Slowest relaxation of a stirred mixture of 3 species

N particles react by
2A ⇌ A + C, k = 2 forward, 2 back
2A ⇌ B + C, k = 2 forward, 1 back
2A ⇌ 2C, k = 1 forward, 1 back
A + B ⇌ B + C, k = 1 forward, 1 back
2B ⇌ 2C, k = 1 forward, 4 back
B + C ⇌ 2C, k = 1 forward, 2 back
at rates k·nn′/N, or k·n(n − 1)/N for like reactants. Bound the master equation's least nonzero decay rate Δ, over all compositions, as N → ∞.

All bounds are rounded outwards (lower ones down, upper ones up). The percentage width comes from the printed bounds.

Write dp/dt = −Hp/N. Detailed balance holds at A:B:C = 1:2:1, so H is similar to a sum of positive terms hᵢⱼ, one for each pair of particles. Two particles: H = [[10,0,−2,0,−1,−2], [0,1,0,0,−1,0], [−4,0,2,0,0,0], [0,0,0,2,0,−8], [−4,−1,0,0,3,−4], [−2,0,0,−2,−1,14]] on AA,AB,AC,BB,BC,CC. So a pair term has norm at most 16.009.

Upper bounds. The fractions obey a′ = −8a² − ab + 2ac + 3bc + 2c², b′ = 2a² − 2b² − 2bc + 10c², c′ = 6a² + ab − 2ac + 2b² − bc − 12c². Near an equilibrium, linear observables are eigenfunctions up to an error of order 1/√N, so each nonzero eigenvalue x of the linearized dynamics is at least Δ. Its matrix is minus the Jacobian. For example, by composition A:B:C,
1:2:1 has [[8,−1,−6], [−2,5,−8], [−6,−4,14]]/2, x(x − 4)(2x − 19) = 0, so Δ ≤ 4.

Lower bounds. H² sums products of pair terms that coincide (≥ 0), share one particle (T) or are disjoint (R ≥ 0). If T + tR ≥ κH for n particles and some fixed t, averaging over the n-subsets of N particles gives T + tR(n − 3)/(N − 3) ≥ κH(N − 2)/(n − 2). For large N the left side is at most H², so Δ ≥ κ/(n − 2). For n = 3, κ is the least generalized eigenvalue away from the zero mode. On the class of connected states on which H acts:
AAA,AAB,AAC,ABB,ABC,ACC,BBB,BBC,BCC,CCC: H = [[30,0,−4,0,−1,−2,0,0,0,0], [0,12,0,0,−3,0,0,−2,−2,0], [−12,0,14,0,0,−4,0,0,−2,−6], [0,0,0,4,0,−8,0,−2,0,0], [−12,−6,0,0,6,−4,0,0,−2,0], [−6,0,−4,−2,−1,18,0,0,0,0], [0,0,0,0,0,0,6,0,−8,0], [0,−4,0,−2,0,0,0,8,−4,−24], [0,−2,−4,0,−1,0,−6,−2,20,−12], [0,0,−2,0,0,0,0,−2,−2,42]], T = [[624,4,−120,0,−23,−32,0,0,10,24], [24,54,8,2,−24,8,0,−14,−6,72], [−360,4,140,8,13,−64,12,12,−34,−180], [0,4,32,12,0,−48,0,−16,4,48], [−276,−48,52,0,40,−12,12,8,−40,12], [−96,4,−64,−12,−3,128,0,4,2,0], [0,0,32,0,8,0,24,0,−80,96], [0,−28,48,−16,8,16,0,76,−12,−768], [60,−6,−68,2,−20,4,−60,−6,238,−492], [24,12,−60,4,1,0,12,−64,−82,1188]], κ = −1.502
That proves nothing.

Lower bounds on Δ as n grows. Knabe's version uses only the n-particle gap ε and the pair term's norm, and the other columns are κ/(n − 2):
n | largest matrix | gap ε of H ≥ | Knabe (ε − 16.009)/(n − 2) | t = 0 | t = 1 | t = 100 | seconds
3 | 10 | 2.904 | none | fails (≈ −1.5) | fails (≈ −1.5) | fails (≈ −1.5) | 0.02
4 | 15 | 6.403 | none | fails (≈ −0.060) | 0.647 | 3.82 | 0.03
5 | 21 | 11.21 | none | 0.587 | 1.56 | 3.932 | 0.03
7 | 36 | 20.77 | 0.9522 | 1.23 | 2.46 | 3.970 | 0.04
10 | 66 | 33.42 | 2.17 | 1.66 | 3.04 | 3.983 | 0.05
15 | 136 | 53.68 | 2.89 | 1.94 | 3.41 | 3.9906 | 0.09
25 | 351 | 93.82 | 3.38 | 2.11 | 3.67 | 3.9949 | 0.7

So 3.9949 ≤ Δ ≤ 4, a width of 0.13% of the upper bound. A worst state (uncertified) at n = 25, t = 100 has mean composition 26:50:24%, against 25:50:25% for the best equilibrium above.